Three spinless fermions in a harmonic trap with a barrier, in one dimension

Three spinless fermions (ħ = m = 1) move in the continuum on the whole line, in the potential v(x) = 0.5x² + exp(−x²). They have the Gaussian repulsion w(r) = 4 exp(−r²). E is the lowest level, and E′ the second level.

Bounds, including those on orbital energies and Onsager's cost, are rounded outwards (lower ones down, upper ones up). Tabulated gaps come from the printed numbers.

Cutting the line at ±6 with Neumann conditions can only lower E, and v ≥ 18.000 outside. With one, two or three particles out there, their repulsion dropped and the rest bounded as below, the energy is at least 3.350 + 18.000 = 21.350, 1.166 + 2 × 18.000 = 37.166 or 3 × 18.000 = 54.000. So a lower bound for |x| < 6 holds on the whole line, up to 21.350.

Inside the cuts, orbitals 1 to 7 have energies of at least 1.166, 1.825, 2.778, 3.723, 4.697, 5.676, 6.662. Dropping w gives E ≥ 1.166 + 1.825 + 2.778 = 5.769.

Onsager: w is positive definite, so the three particles with countercharges 0.8, 0.9 and 0.8 at −1.75, 0 and 1.75 have energy ≥ 0, self-terms included. In place of their repulsion, v gains 0.8w(|x + 1.75|) + 0.9w(|x|) + 0.8w(|x − 1.75|), at a cost of ½(3 + 0.8² + 0.9² + 0.8²)w(0) + 1.44w(1.75) + 0.64w(3.5) ≤ 10.450. The new levels inside the cuts give E ≥ 4.583 + 4.996 + 5.653 − 10.450 = 4.782, worse than dropping w.

A preliminary trial state gives E ≤ 7.23. Bazley's inequality w ≥ P[P(w + c)⁻¹P]⁻¹P − c holds for any projection P and shift c > 0. If P keeps the orbital products with energy under the cutoff 7.23 + 3c, all others stay at or above 7.23, and a finite matrix gives the bound. Projected singly, the pairs in the orbitals (1,2,3), even or odd under exchange, would trade means for harmonic means:
pair | number | ⟨w⟩ | 1/⟨1/(w + 0.15)⟩ − 0.15
(1,2) odd | 1 | 1.414 − 0.880 ≈ 0.534 | 0.135
(1,3) odd | 1 | 1.197 − 0.500 ≈ 0.697 | 0.187
(2,3) odd | 1 | 1.230 − 0.576 ≈ 0.654 | 0.095
First order is about 5.769 + 0.534 + 0.697 + 0.654 ≈ 7.654. The cutoff 7.68 keeps three states and gives 6.549. The best trial state's main configurations in the first eight orbitals have these uncertified weights.
orbitals | energy | in that matrix's lowest state | in the best trial state
(1,2,3) | 1.166 + 1.825 + 2.778 = 5.769 | 0.9765 | 0.8454
(1,3,4) | 1.166 + 2.778 + 3.723 = 7.667 | 0.0235 | 0.0944
(1,2,5) | 1.166 + 1.825 + 4.697 = 7.688 | left out | 0.0462
(3,4,5) | 2.778 + 3.723 + 4.697 = 11.198 | left out | 0.0054
(2,4,6) | 1.825 + 3.723 + 5.676 = 11.224 | left out | 0.0024
(2,3,7) | 1.825 + 2.778 + 6.662 = 11.265 | left out | 0.0014
(2,3,5) | 1.825 + 2.778 + 4.697 = 9.300 | left out | 0.0007
all others | – | under 0.0005 | 0.0041

Rayleigh–Ritz with walls at ±6 gives upper bounds, and gaps are relative to w's effect, 1.45.
c | cutoff | Neumann states | lower | upper | gap | time
0.15 | 7.68 | 3 | 6.54 | 7.42 | 61% | 60 ms
0.7 | 9.33 | 8 | 7.03 | 7.31 | 19% | 50 ms
1.5 | 11.73 | 23 | 7.188 | 7.241 | 3.7% | 90 ms
3 | 16.23 | 77 | 7.2167 | 7.2202 | 0.24% | 0.096 s
5 | 22.23 | 230 | 7.218822 | 7.218890 | 0.0047% | 0.13 s
10 | 37.23 | 1119 | 7.2188638 | 7.2188723 | 0.00059% | 1.3 s
At the fixed cutoff 22.23, c = 0.25 gives 7.218197, c = 2.5 gives 7.218771, c = 5 gives 7.218822 and c = 5.5 gives only the omitted states' 22.23 − 3 × 5.5 = 5.73. Altogether 7.2188638 ≤ E ≤ 7.2188723. Even without w, the enclosures of the orbital energies would leave a gap of 2.9×10⁻⁶.

The same method encloses the other states.
state | bound without w (inside the cuts) | main orbitals and weight | lower | upper | minus E
second level | 6.714 | (1,2,4), 83% | 8.1646508 | 8.1646593 | [0.9457785, 0.9457955]
third level | 7.667 | (1,2,5), 75% | 9.1392143 | 9.1392228 | [1.9203420, 1.9203590]

Other repulsions give:
w | E | E′ − E
0.4 exp(−r²) | [5.95321, 5.95323] | [0.94779, 0.94783]
exp(−r²) | [6.20928, 6.20930] | [0.94976, 0.94979]
2 exp(−r²) | [6.59155, 6.59156] | [0.95041, 0.95044]
6 exp(−r²) | [7.70674, 7.70692] | [0.93748, 0.93784]